Exactly solvable pieces for the spin-1 Heisenberg model on the stacked honeycomb lattice, J = (1, −1/4)

Spins 1 sit on the infinite stacked honeycomb lattice (identical layers directly above each other). Its 3D cell has two sites (A1, A2), and A2(−1,0,0) is A2 shifted by (−1,0,0) cells. Each cell's five bonds form two symmetry classes:
class 1, J₁ = 1: A1–A2, A1–A2(−1,0,0), A1–A2(0,−1,0) (in a layer, making sheets)
class 2, J₂ = −1/4: A1–A1(0,0,1), A2–A2(0,0,1) (between layers, making chains)
H = Σ J Sᵢ·Sⱼ counts each bond once, with ħ = 1. Bound the ground-state energy per site, e.

Decimal bounds are rounded outwards (lower ones down, upper ones up). Gaps and percentages come from the printed numbers.

Let cₖ be the mean of ⟨S·S⟩ over class k. The classes have 3/2 and 1 bonds per site, so e = (3/2)c₁ − (1/4)c₂. An operator inequality on a small piece, averaged over its symmetry copies, constrains c₁ and c₂ in any state. Minimizing e under such constraints gives a lower bound. A piece's sites are numbered as listed, and a sum of spins shares its letter with its quantum number.

Single bonds allow −2 ≤ c₁, c₂ ≤ 1, so e ≥ −13/4, with the optimum c = (−2, 1).

Stars.
(a) On the three-arm star {A1, A2, A2(−1,0,0), A2(0,−1,0)}, K = S₂+S₃+S₄ and T = S₁+K give S₁·K = (1/2)T(T+1) − (1/2)K(K+1) − 1, with minimum −4 at (K, T) = (3, 2) (next −3 at (2, 1), then −2 at (1, 0)). Its three bonds of class 1 give 3c₁ ≥ −4, which the last optimum's −6 violates.
By c₂ ≤ 1 and (a), e = (1/4)(−c₂) + (1/2)(3c₁) ≥ −1/4 − 2 = −9/4, now at c = (−4/3, 1).

Complete multipartite pieces gain nothing, as c = (−4/3, 1) still satisfies the one inequality kept for these pieces: 2c₁ + 2c₂ ≥ −6, from equal weights on the square {A1, A2(0,0,1), A2, A1(0,0,1)} (opposite corners first).

Trial states give upper bounds.
Put A2 down and A1 up in every cell. Then 3 of 3 and 0 of 2 bonds are antiparallel, so c = (−1, 1) and e ≤ −7/4 = −1.75.
On each antiparallel bond, with i up and j down, now apply exp(−2iθ SˣᵢSʸⱼ), and write s = sin θ, u = cos θ. These gates commute, and a partner of spin S shortens a site's mean spin by u^(2S). Summing 2S over a site's partners gives m = 6. With g = uᵐ⁻¹, a gated bond's ⟨S·S⟩ is multiplied by gᵢgⱼ + s(gᵢ + gⱼ), and any other's by u^(2S) for each partner that its ends don't share:
  c₁ = −u¹⁰ − 2su⁵
  c₂ = u¹²
At s = 0.15, c ≈ (−1.17586, 0.87237) and e ≤ −1.9818.

Each row keeps the pieces above it, except in the last column. Gaps run from the exact fractions above to the −1.9818 of the gated state, relative to its magnitude.
pieces added | inequalities kept for these pieces (the strongest for each left side) | e ≥ | gap | e ≥ from these and single bonds
single bonds | 4 | −3.2500 | 64% | −3.2500
stars | 7 | −2.2500 | 14% | −2.2500
complete multipartite pieces | 1 | −2.2500 | 14% | −3.2500
Of the inequalities kept in all rows together, six aren't printed above, as no bound in the table needs them.

So −2.2500 ≤ e ≤ −1.9818. The gated state leaves slack 0.1276 in c₂ ≤ 1 and 0.4724 in (a). Multiplied by 1/4 and 1/2, that is 12% and 88% of the gap of 0.2682. With e ≤ −1.9818, single bonds and the lettered inequalities force −1.334 ≤ c₁ ≤ −1.154; c₂ ≥ −0.073. Separable pairs have c₁ ≥ −1, so there are entangled bonds in class 1.